An interlayer exciton above a metal gate

The carriers' planes are d = 0.5 apart, and the nearer is 5 from the gate, so v = 1/√(r² + 0.25) − 1/√(r² + 110.25). In excitonic units the relative motion in the continuum plane has H = −½∇² + V, with V = −v. Enclose E, the lowest level with angular momentum m = 1.

Bounds are rounded outwards (lower ones down, upper ones up), and coefficients so as to raise the parabola. Gaps and percentages come from the printed numbers.

On radial functions, with measure r dr, H = −½(d²/dr² + (1/r)d/dr) + 0.5/r² + V. Near 0, v ≈ 40/21, and far out v ≈ 55/r³. Since V ≥ −1/r, the Coulomb level with no nodes, n = 3/2, gives E ≥ −1²/(2·1.5²) = −2/9. V is concave in r², so it lies below the parabola −0.2504 + 0.005822r² that touches at r = 4.3. Its frequency is ω = √0.011644, so E ≤ −0.2504 + 2ω ≤ −0.0345.

The positive function ψ = r (r + 30)^(−5.4) exp(−0.45r) has
  Hψ/ψ = V − 0.10125 + 0.945/r − 2.7/(r + 30) − 17.28/(r + 30)².
Interval arithmetic shows that this exceeds −0.123 everywhere, so by Barta's theorem E does too.
Some values, each from the unrounded v:
r | r·v | V | parabola | Hψ/ψ
0.1 | 0.187 | −1.87 | −0.250 | 7.37
0.3 | 0.486 | −1.62 | −0.250 | 1.32
0.9 | 0.789 | −0.876 | −0.246 | −0.0331
2 | 0.783 | −0.392 | −0.227 | −0.122
3 | 0.712 | −0.237 | −0.198 | −0.121
5 | 0.565 | −0.113 | −0.105 | −0.117
9 | 0.348 | −0.0386 | 0.221 | −0.115
20 | 0.114 | −0.00571 | 2.08 | −0.121

Temple's E ≥ ⟨H⟩ − variance/(ρ − ⟨H⟩) needs a floor ρ under all but one level of m = 1. Counting nodes in a staircase below V gives ρ = −0.009. The trial φ = r (1 + 0.86r)exp(−0.86r) has Hφ = r (1.4792 − 0.318028r)exp(−0.86r) + Vφ, so ⟨H⟩ ≈ 0.1849 − 0.2930 = −0.1081, the first term being kinetic, with variance 0.00132. Subtracting 0.00132/0.0991 gives E ≥ −0.122.

Lehmann's and Ritz's bounds from r (1 + αr)exp(−αr), with a geometric sequence of α chosen afresh in each row. The moments (uncertified) are Ritz's, and the variance is that of the mixture with the highest Temple bound. Gaps are relative to the binding at the best upper bound.
functions | first α | ratio | ⟨r⟩ | ⟨v⟩ | variance | lower | upper | gap/binding | seconds, given the α
1 | 0.86 | – | 3.14 | 0.293 | 0.0013 | −0.122 | −0.108 | 0.13 | 0.006
2 | 0.75 | 2 | 3.37 | 0.279 | 2.4e-5 | −0.11053 | −0.11029 | 0.0022 | 0.006
3 | 0.39 | 2 | 3.44 | 0.275 | 1.2e-5 | −0.110496 | −0.110407 | 8.1e-4 | 0.008
5 | 0.6 | 1.5 | 3.45 | 0.274 | 2.4e-6 | −0.110454 | −0.110430 | 2.2e-4 | 0.01
8 | 0.3 | 1.5 | 3.45 | 0.274 | 9.5e-8 | −0.11043123 | −0.11043103 | 1.8e-6 | 0.01
12 | 0.5 | 1.3 | 3.45 | 0.274 | 5.8e-10 | −0.11043104896 | −0.11043104834 | 5.6e-9 | 0.02

So −0.11043104896 ≤ E ≤ −0.11043104834. Half of the variance comes from r < 0.82 with one function, and from r < 13 with 12. Relative to the binding energy, the earlier lower bounds fall short of the best upper one by 101% (Coulomb) and 11% (Barta).

Some low levels:
m, level | lower | upper
0, 1 | −0.56104 | −0.56103
1, 1 | −0.11044 | −0.11043
0, 2 | −0.06166 | −0.06164
2, 1 | −0.00521 | −0.00520
1, 2 | −0.00809 | −0.00808
0, 3 | −0.00372 | −0.00371
So 2p lies at least 0.0487 below 2s, with which 1/r makes it degenerate. The first two s levels' upper bounds give binding energies in the ratio 9.1, against 9 for 1/r.